Moment hierarchy for the spin-1/2 Heisenberg model on a modulated pyrochlore lattice, J = (1, 0.2)

Spins 1/2 sit on an infinite pyrochlore lattice with a periodic pattern of couplings. Its 3D cell has four sites (A1 to A4), and A3(1,0,0) is A3 shifted by (1,0,0) cells. Each cell's twelve bonds form two symmetry classes:
class 1, J₁ = 1: A1–A3, A1–A3(1,0,0), A2–A4, A2–A4(0,1,1) (making chains)
class 2, J₂ = 0.2: A1–A2, A1–A2(0,0,−1), A1–A4, A1–A4(0,1,0), A2–A3, A2–A3(1,0,1), A3–A4, A3–A4(−1,1,0) (making a connected net)
H = Σ J Sᵢ·Sⱼ counts each bond once, with ħ = 1. Bound the ground-state energy per site, e.

Bounds and proved ranges are rounded outwards (lower ends down, upper ends up), and a tiny safety margin can shift even round values. Gaps and percentages come from the printed numbers.

Let c₁, c₂ be the means of ⟨S·S⟩ over each class. Then e = c₁ + 0.4 c₂. Squares give a first bound. Their four-spin terms cancel by S×S = iS, and an unbonded pair is given its extreme S·S.
Let S be A1's spin, and L₁ the sum over A3, A3(1,0,0) and L₂ the sum over A2, A2(0,0,−1), A4, A4(0,1,0). For U = −2.1 S − 0.5 L₁ − 0.1 L₂ + iS×(L₁ + 0.1 L₂) and V = 1 + S·(L₁ + 0.1 L₂),
  0 ≤ U†·U + V² = 4.3075 + 6.3 S·L₁ + 1.01 S·L₂ + L₁² + 0.25 L₁·L₂ + 0.0175 L₂².
On average S·L₁ = 2c₁, S·L₂ = 4c₂, L₁² ≤ 2, L₁·L₂ ≤ 1 + 4c₂ and L₂² ≤ 5 + 4c₁, so 12.67 c₁ + 5.04 c₂ ≥ −6.645.
Multiplying by 0.07893 gives e ≥ −0.52449 + R, with the remainder R = −0.00005 c₁ + 0.0022 c₂ (rounded away from zero). Since c₁ ≤ 1/4 and c₂ ≥ −3/4, R ≥ −0.00167. So e ≥ −0.5262.

Any state bounds e from above. These repeat a unit along the given cell vectors, perhaps with commuting or disjoint gates on top, so that interval arithmetic can evaluate them on the infinite lattice.
optimized unit | repeated by | e ≤
four unentangled spins | (1,0,0) (0,1,0) (0,0,1) | −0.25 + 10⁻⁶
four spins with 12 commuting gates exp(−iθSᶻSᶻ), one a bond, in local axes | (1,0,0) (0,1,0) (0,0,1) | −0.4052
two 10-site clusters | (2,0,1) (1,−1,1) (0,1,2) | −0.4258
two 10-site clusters joined by three 4-site gates | (1,0,2) (1,−1,−1) (0,2,1) | −0.4384

The matrix ⟨P†Q⟩ over any list of operators is positive semidefinite in every state. A ground state averaged over symmetries keeps its energy, so entries can be equated under translations and 16 point operations, and many vanish or coincide by spin symmetries and time reversal. Optimizing over the remaining entries, or moments, is a semidefinite program, whose dual certificate is verified in interval arithmetic. The list is centred on A1, with 1 included, and reach is the sum of an operator's sites' distances from the centre, in bonds. For example, with A1, A3, A2 as sites 0 to 2, the matrix's real part, summed over components, includes
P \ Q | S₀ | S₁ | S₂ | iS₀×S₁ | iS₀×S₂
S₀ | 3/4 | c₁ | c₂ | −c₁ | −c₂
S₁ | c₁ | 3/4 | c₂ | c₁ | 0
S₂ | c₂ | c₂ | 3/4 | 0 | c₂
iS₀×S₁ | −c₁ | c₁ | 0 | 3/8 − (1/2)c₁ | (1/2)c₂
iS₀×S₂ | −c₂ | 0 | c₂ | (1/2)c₂ | 3/8 − (1/2)c₂

rung | operators added (how many) | moments | e ≥ | relative gap to −0.4384 | uncertified c₁, c₂ | seconds
1 | Sᵢ to reach 1 (7) | 6 | −0.7501 | 71% | −0.75, 0.00 | <0.1
2 | Sᵢ to reach 3 (73) | 90 | −0.7501 | 71% | −0.75, 0.00 | <0.1
3 | Sᵢ·Sⱼ on bonds to reach 4 (48) | 203 | −0.5769 | 32% | −0.57, −0.01 | 0.1
4 | Sᵢ×Sⱼ on bonds to reach 4 (48) | 421 | −0.4725 | 7.8% | −0.47, −0.02 | 0.3
5 | rank-2 SᵢSⱼ on bonds to reach 4 (48) | 421 | −0.4725 | 7.8% | −0.47, −0.02 | 0.3
6 | products of spins two steps apart to reach 2 (81) | 870 | −0.4712 | 7.5% | −0.47, −0.01 | 0.9
7 | three-spin products to reach 2 (60) | 1171 | −0.4697 | 7.1% | −0.47, −0.01 | 2
8 | Sᵢ to reach 4 (151); Sᵢ·Sⱼ on bonds to reach 5 (102); Sᵢ×Sⱼ on bonds to reach 6 (168); rank-2 SᵢSⱼ on bonds to reach 5 (102); three-spin products to reach 3 (140) | 4306 | −0.4597 | 4.9% | −0.46, −0.01 | 55
Rank 2 is the symmetric traceless part of the tensor product, and pairs two steps apart get all three products. Three-spin products live on connected triples, as Sᵢ(Sⱼ·Sₖ) and Sᵢ·(Sⱼ×Sₖ). The levels of a two-arm star require 2c₁ ≥ −1, but rungs 1, 2 and 3 have −1.50, −1.50 and −1.14. Rung 4 has −0.94.

Starting from rung 7's −0.4697, each group of operators is either dropped or extended by one shell, and the extensions' gains were used to choose rung 8:
operators | e ≥ if dropped | next reach (how many) | moments | e ≥ if extended
Sᵢ | −0.4842 | 4 (151) | 1965 | −0.4643
Sᵢ·Sⱼ on bonds | −0.4697 | 5 (102) | 1539 | −0.4696
Sᵢ×Sⱼ on bonds | −0.4788 | 5 (102) | 1903 | −0.4636
rank-2 SᵢSⱼ on bonds | −0.4697 | 5 (102) | 2271 | −0.4697
products of spins two steps apart | −0.4711 | 3 (189) | 2180 | −0.4696
three-spin products | −0.4712 | 3 (140) | 1517 | −0.4682
Dropping Sᵢ costs most, 0.0145 or 46% of that rung's gap. Of the extensions that were run, that of Sᵢ×Sⱼ on bonds gains most, 0.0061 or 19% of that rung's gap. Adding Sᵢ·Sⱼ on bonds gained 0.1732 at first, but none of that is lost by dropping them now.

Rung 8 raises the −0.5262 worked out above to −0.4597, with a separate certificate that isn't printed. So −0.4597 ≤ e ≤ −0.4384, which is 0.1884 to 0.2097 below the unentangled state's −0.25. Diagonalizing 20 sites with periods (1,0,2) (1,−1,−1) (0,2,1) gives an uncertified −0.4527. Minimizing and maximizing a mean under rung 7 and e ≤ −0.4384 bounds it too.
symmetry-averaged mean | rung 8, uncertified | best trial state | proved range
c₁ | −0.456 | −0.438 | −0.468 to −0.414
c₂ | −0.010 | −0.0002 | −0.059 to 0.027
S·S on A1–A2(1,0,0) (2 steps) | 0.006 | not run | −0.049 to 0.058
S·S on A1–A3(0,1,0) (2 steps) | −0.0002 | not run | −0.209 to 0.185
S·S on A1–A1(1,−1,0) (3 steps) | 0.000 | not run | −0.238 to 0.229
S·S on A1–A1(0,1,1) (3 steps) | 0.001 | not run | ≥ −0.328
S·S on A1–A1(1,1,1) (4 steps) | 0.001 | not run | not run

At other values of the spin S, rung 7 and a state with commuting gates, its repeating unit and angles chosen afresh for each row, give these bounds, beside the rung's uncertified means, all divided by S²:
S | e/S² ≥ | e/S² ≤ | relative gap | c₁ | c₂ | S·S on A1–A2(1,0,0)
1 | −1.4503 | −1.2809 | 13% | −1.44 | −0.02 | 0.02
3/2 | −1.2960 | −1.1812 | 9.7% | −1.29 | −0.01 | 0.01
2 | −1.2201 | −1.1336 | 7.6% | −1.22 | −0.01 | 0.01
5/2 | −1.1751 | −1.1057 | 6.3% | −1.17 | −0.01 | 0.01
3 | −1.1454 | −1.0874 | 5.3% | −1.14 | −0.01 | 0.01